The mixture A₄B₂C₂ in a one-dimensional trap, with contact forces

Four bosons A of mass 6, two bosons B of mass 1 and two bosons C of mass 6 move in ℝ, each with p²/2m + ½mx² (ħ = ω = 1). A pair at distance r has V = 0.25δ(r) for AA, V = 0.25δ(r) for AB, V = −0.5δ(r) for AC, V = 0.5δ(r) for BB, V = 0.25δ(r) for BC and V = −0.25δ(r) for CC. E is the ground-state energy.

Bounds, including those on the pairs' levels, are rounded outwards (lower ones down, upper ones up). The gap and percentages come from the printed numbers.

The total mass is 24 + 2 + 12 = 38. Post's identity makes H − 1/2 a sum of pair terms ½wp² + ½kr² + V, with k = mm′/38 and w = (m + m′)²/(38mm′). For gδ(r) the lowest level is η√(wk), where 2Γ(¾ − η/2)/Γ(¼ − η/2) = −γ and γ = g/(w³k)^¼.
pair | number | k | w | √(wk) | γ | η | level ≥
AA | 6 | 18/19 | 2/19 | 0.31579 | 1.3712 | 0.97878 | 0.3090
AB | 8 | 3/19 | 49/228 | 0.1842 | 1.2565 | 0.9545 | 0.1758
AC | 8 | 18/19 | 2/19 | 0.31579 | −2.742414 | −3.72808 | −1.1773
BB | 1 | 1/38 | 2/19 | 0.05263 | 6.718 | 1.3435 | 0.0707
BC | 4 | 3/19 | 49/228 | 0.1842 | 1.2565 | 0.9545 | 0.1758
CC | 1 | 18/19 | 2/19 | 0.3158 | −1.3712 | −0.8348 | −0.2637
So E ≥ 0.5 + 6 × 0.3090 + 8 × 0.1758 − 8 × 1.1773 + 0.0707 + 4 × 0.1758 − 0.2637 = −5.1478.

The internal kinetic energy of A₄, B₂ and C₂ can be reshared, since any normalized mix of pᵢ − P/N, pⱼ − P′/N′ and two species' relative momentum is conjugate to r, with P and P′ their total momenta. A share s from N bosons of total mass M gives like pairs w = 4s/M, and n unlike pairs √w = Σ√(s(N − 1)²/Mn) + √((M + M′)²/38MM′n). A gives 0.12 (was 12/19) to AA, 0.003 (was 1/19) to AB and 0.877 (was 6/19) to AC; B gives 0.59 (was 12/19) to AB, 0.121 (was 1/19) to BB and 0.289 (was 6/19) to BC; C gives 0.758 (was 12/19) to AC, 0.001 (was 1/19) to BC and 0.241 (was 6/19) to CC (0.28 s to optimize).
pair | w, rounded down | √(wk) | γ | η | level ≥
AA | 0.12 × 1/6 ≥ 0.020000 | 0.13765 | 4.7647 | 1.28738 | 0.1772
AB | [√(0.003 × 3/64) + √(0.59 × 1/16) + √(169/3648)]² ≥ 0.17566 | 0.1665 | 1.4617 | 0.9966 | 0.1659
AC | [√(0.877 × 3/64) + √(0.758 × 1/96) + √(9/608)]² ≥ 0.17079 | 0.40225 | −1.907627 | −1.75697 | −0.7068
BB | 0.121 × 2 ≥ 0.24200 | 0.07980 | 3.598 | 1.2306 | 0.0982
BC | [√(0.289 × 1/8) + √(0.001 × 1/48) + √(49/912)]² ≥ 0.18183 | 0.1694 | 1.4243 | 0.9894 | 0.1676
CC | 0.241 × 1/3 ≥ 0.080333 | 0.27587 | −1.679344 | −1.33277 | −0.3677
Now E ≥ 0.5 + 6 × 0.1772 + 8 × 0.1659 − 8 × 0.7068 + 0.0982 + 4 × 0.1676 − 0.3677 = −2.3631.

From above take exp(−½Σar²), with a = 0.67 for AA, 0.094 for AB, 3.4 for AC, −0.033 for BB, 0.093 for BC and 3.1 for CC. A pair has ⟨r²⟩ = (1/2)R and ⟨δ⟩ = 1/√(πR), where R is its resistance in a network of conductances a. Modes within A have stiffness 4 × 0.67 + 2 × 0.094 + 2 × 3.4 = 9.668, within B have stiffness 4 × 0.094 − 2 × 0.033 + 2 × 0.093 = 0.496 and within C have stiffness 4 × 3.4 + 2 × 0.093 + 2 × 3.1 = 19.986. Energies are rounded up.
pair | R | (1/4)a(1/m + 1/m′) | (1/4)kR | ⟨V⟩ | all such pairs
AA | 2/9.668 ≈ 0.20687 | 0.0559 | 0.0490 | 0.3102 | 2.4906
AB | (3/4)/9.668 + (1/2)/0.496 + 1/1.119 ≈ 1.979 | 0.0275 | 0.0782 | 0.1003 | 1.6480
AC | (3/4)/9.668 + (1/2)/19.986 + 1/27.45 ≈ 0.13902 | 0.2834 | 0.0330 | −0.7565 | −3.5208
BB | 2/0.496 ≈ 4.032 | −0.0165 | 0.0266 | 0.1405 | 0.1506
BC | (1/2)/0.496 + (1/2)/19.986 + 1/1.104 ≈ 1.939 | 0.0272 | 0.0766 | 0.1013 | 0.8204
CC | 2/19.986 ≈ 0.1001 | 0.2584 | 0.0238 | −0.4458 | −0.1636
With the centre of mass, E ≤ 1.9252.

So −2.3631 ≤ E ≤ 1.9252. The gap 4.2883 is 44% of the trial state's Σ|⟨V⟩| = 9.71, and resharing closed 39% of Post's. Gaussians of the unrounded widths overshoot the reshared levels by totals of 1.2370 for AA, 0.2783 for AB, 2.3234 for AC, 0.0839 for BB, 0.1350 for BC and 0.1464 for CC, leaving 0.0843 for the trial state's extra kinetic energy and rounding. Attraction wins, as E is below the free 4. Without the trap this state has internal energy −0.115 or less, so some of the atoms bind by themselves.

Changing only AB gives:
V for AB | A's share to AB | Post | reshared | upper
−0.25δ(r) | 0.028 | −7.543 | −4.760 | 0.032
0.125δ(r) | 0.002 | −5.405 | −2.602 | 1.507
0.5δ(r) | 0.006 | −4.868 | −2.106 | 2.679